Cutting benzocyclobutadiene into fragments: lower bounds in the Hubbard model

The molecule is C₈H₆, with the SMILES C1=Cc2ccccc21. Its eight carbons, numbered in that order, have one π orbital each, and the nine bonds are 1–2–…–8, 1–8 and 3–8. The Hamiltonian is H = −t Σ hᵢⱼ + U Σ nᵢ↑nᵢ↓, where hᵢⱼ = Σσ (c†ᵢσ cⱼσ + h.c.) hops along a bond. Here t = 1 and U = 4, so energies are in units of t.

We bound E₀, the lowest energy of this finite lattice model with eight π electrons, using interacting pieces of at most six atoms.

Bounds are rounded outwards (lower ones down, upper ones up), unless marked “about”. Gaps and percentages come from the printed numbers.

From above, the best determinant found, which breaks spin symmetry with |n↑ − n↓| up to 0.81, gives −4.065 and a Lanczos vector of spin 0 over 4900 determinants gives E₀ ≤ −4.920, with a hopping energy of −8.18. For a lower bound, put xᵢ = nᵢ − 1 and qᵢ = xᵢ²/2. Since Σxᵢ = 0, the on-site terms equal 4Σqᵢ. If H is cut into pieces, E₀ is at least the sum of their lowest eigenvalues, each taken over all electron numbers N and spins S (Anderson's bound).

Start with the squares and hexagons. Each term is shared equally among those of the two pieces that contain it.

piece | how many | N, S | energy ≥
−(h₁₂ + h₁₈ + h₂₃) − (1/2)h₃₈ + 4(q₁ + q₂) + 2(q₃ + q₈) | 1 | 4, 0 | −2.1791
−(h₃₄ + h₄₅ + h₅₆ + h₆₇ + h₇₈) − (1/2)h₃₈ + 2(q₃ + q₈) + 4(q₄ + q₅ + q₆ + q₇) | 1 | 6, 0 | −3.6879

So E₀ ≥ −2.1791 − 3.6879 = −5.8670. The pieces' ground states disagree: ⟨h₃₈⟩ is 0.06 in {1, 2, 3, 8} but 0.77 in {3, 4, 5, 6, 7, 8} (the symmetry-averaged trial state has 0.77), and ⟨q₃⟩ is 0.087 in {1, 2, 3, 8} but 0.130 in {3, 4, 5, 6, 7, 8} (the trial state has 0.113). Moving a little of a term to the piece where it contributes the higher energy raises the sum.

The next table tunes the shares, then adds a free-electron piece that spans the whole graph (its minimum is −Σ|one-electron levels|), and then lets overlapping pieces trade terms Sᵢ·Sⱼ, xᵢxⱼ and longer hops that cancel in the sum. A piece that lies inside a larger one is dropped.

pieces | how many | atoms in each | equal | tuned | free piece | trades | gap/hopping energy | seconds
bonds | 9 | 2 | −11.720 | −11.698 | −8.449 | −8.449 | 43% | 0.7
stars (an atom and its neighbours) | 8 | 3–4 | −7.116 | −6.241 | −6.222 | −6.200 | 16% | 1.2
connected triples | 12 | 3 | −7.706 | −6.976 | −6.649 | −6.635 | 21% | 1.3
squares and hexagons | 2 | 4–6 | −5.867 | −5.763 | −5.763 | −5.732 | 9.9% | 2.4
connected sets of four | 15 | 4 | −7.453 | −5.727 | −5.727 | −5.478 | 6.8% | 5.2
bonds with all their neighbours | 6 | 4–6 | −6.702 | −5.411 | −5.411 | −5.271 | 4.3% | 8.5

For the bonds with all their neighbours, the three steps remove 72%, 0% and 8% of the equal shares' gap. The connected sets of four end above the squares and hexagons, although the latter have up to six atoms. Without the free piece, the tuned bonds do worse than simply dropping U, which gives about −10.38.

Here is a whole certificate on the bonds with all their neighbours, with the shares from the column “trades” rounded. Copies are images under the symmetry (1↔2, 3↔8, 4↔7, 5↔6). A piece's slack is its mean in the symmetry-averaged trial state less its bound.

piece | copies | N, S | energy ≥ | slack
−0.97h₁₂ − 0.02(h₁₄ + h₂₇) − 0.89(h₁₈ + h₂₃) − 0.4(h₃₄ + h₇₈) − 0.9h₃₈ − 0.04h₄₇ + 4.01(q₁ + q₂) + 3.44(q₃ + q₈) − 0.01(q₄ + q₇) − 0.02(x₁x₃ + x₂x₈) − 0.12(x₁x₇ + x₂x₄) − 0.07(x₁x₈ + x₂x₃) − 0.13(x₃x₄ + x₇x₈) − 0.09(x₃x₇ + x₄x₈) − 0.06x₃x₈ − 0.03x₄x₇ − 0.05(S₁·S₃ + S₂·S₈) + 0.22(S₁·S₇ + S₂·S₄) + 0.02(S₁·S₈ + S₂·S₃ + S₃·S₈) − 0.02(S₃·S₄ + S₇·S₈) + 0.14(S₃·S₇ + S₄·S₈) + 0.07S₄·S₇ | 1 | 6, 0 | −2.173 | 0.062
−0.03h₁₆ − 0.06h₁₈ − 0.02h₃₆ − 0.04h₃₈ − 0.35h₆₇ − 0.34h₇₈ − 0.01q₁ + 0.08q₆ + 2.14q₇ + 0.64q₈ + 0.02x₁x₃ + 0.12(x₁x₇ + x₇x₈) + 0.07x₁x₈ + 0.09x₃x₇ + 0.03x₃x₈ − 0.32x₆x₇ − 0.17x₆x₈ + 0.05S₁·S₃ − 0.22S₁·S₇ − 0.02S₁·S₈ + 0.01S₃·S₆ − 0.14S₃·S₇ − 0.01(S₃·S₈ + S₆·S₇) + 0.17S₆·S₈ + 0.08S₇·S₈ | 2 | 5, 1/2 | −0.515 | 0.043
−0.21h₃₄ − 0.06h₃₆ − 0.36h₄₅ − 0.29h₅₆ − 0.08q₃ + 1.89q₄ + 2.35q₅ + 0.02q₆ + 0.01x₃x₄ + 0.17x₃x₅ + 0.55x₄x₅ + 0.07x₄x₆ − 0.07x₅x₆ − 0.06S₃·S₄ − 0.17S₃·S₅ − 0.01S₃·S₆ + 0.01S₄·S₅ + 0.1S₄·S₆ − 0.08S₅·S₆ | 2 | 4, 0 | −0.458 | 0.036
−0.24(h₄₅ + h₆₇) − 0.06h₄₇ − 0.39h₅₆ − 0.02(q₄ + q₇) + 1.55(q₅ + q₆) − 0.23(x₄x₅ + x₆x₇) − 0.07(x₄x₆ + x₅x₇) + 0.03x₄x₇ + 0.14x₅x₆ − 0.1(S₄·S₆ + S₅·S₇) − 0.07S₄·S₇ + 0.16S₅·S₆ | 1 | 4, 0 | −0.616 | 0.032
−0.03(h₁₂ + h₅₆) + 0.02(h₁₄ + h₂₇) + 0.03(h₁₆ + h₂₅) − 0.05(h₁₈ + h₂₃ + h₃₄ + h₄₅ + h₆₇ + h₇₈) + 0.08(h₃₆ + h₅₈) − 0.02h₃₈ + 0.1h₄₇ | 1 | free | −0.597 | 0.160

So E₀ ≥ −2.173 − 2×0.515 − 2×0.458 − 0.616 − 0.597 = −5.332. The slacks of all copies add up to 0.412, which is this certificate's gap, and 39% of that lies in the free piece. The best entry in the table of all the cuts gives −5.271 ≤ E₀ ≤ −4.920.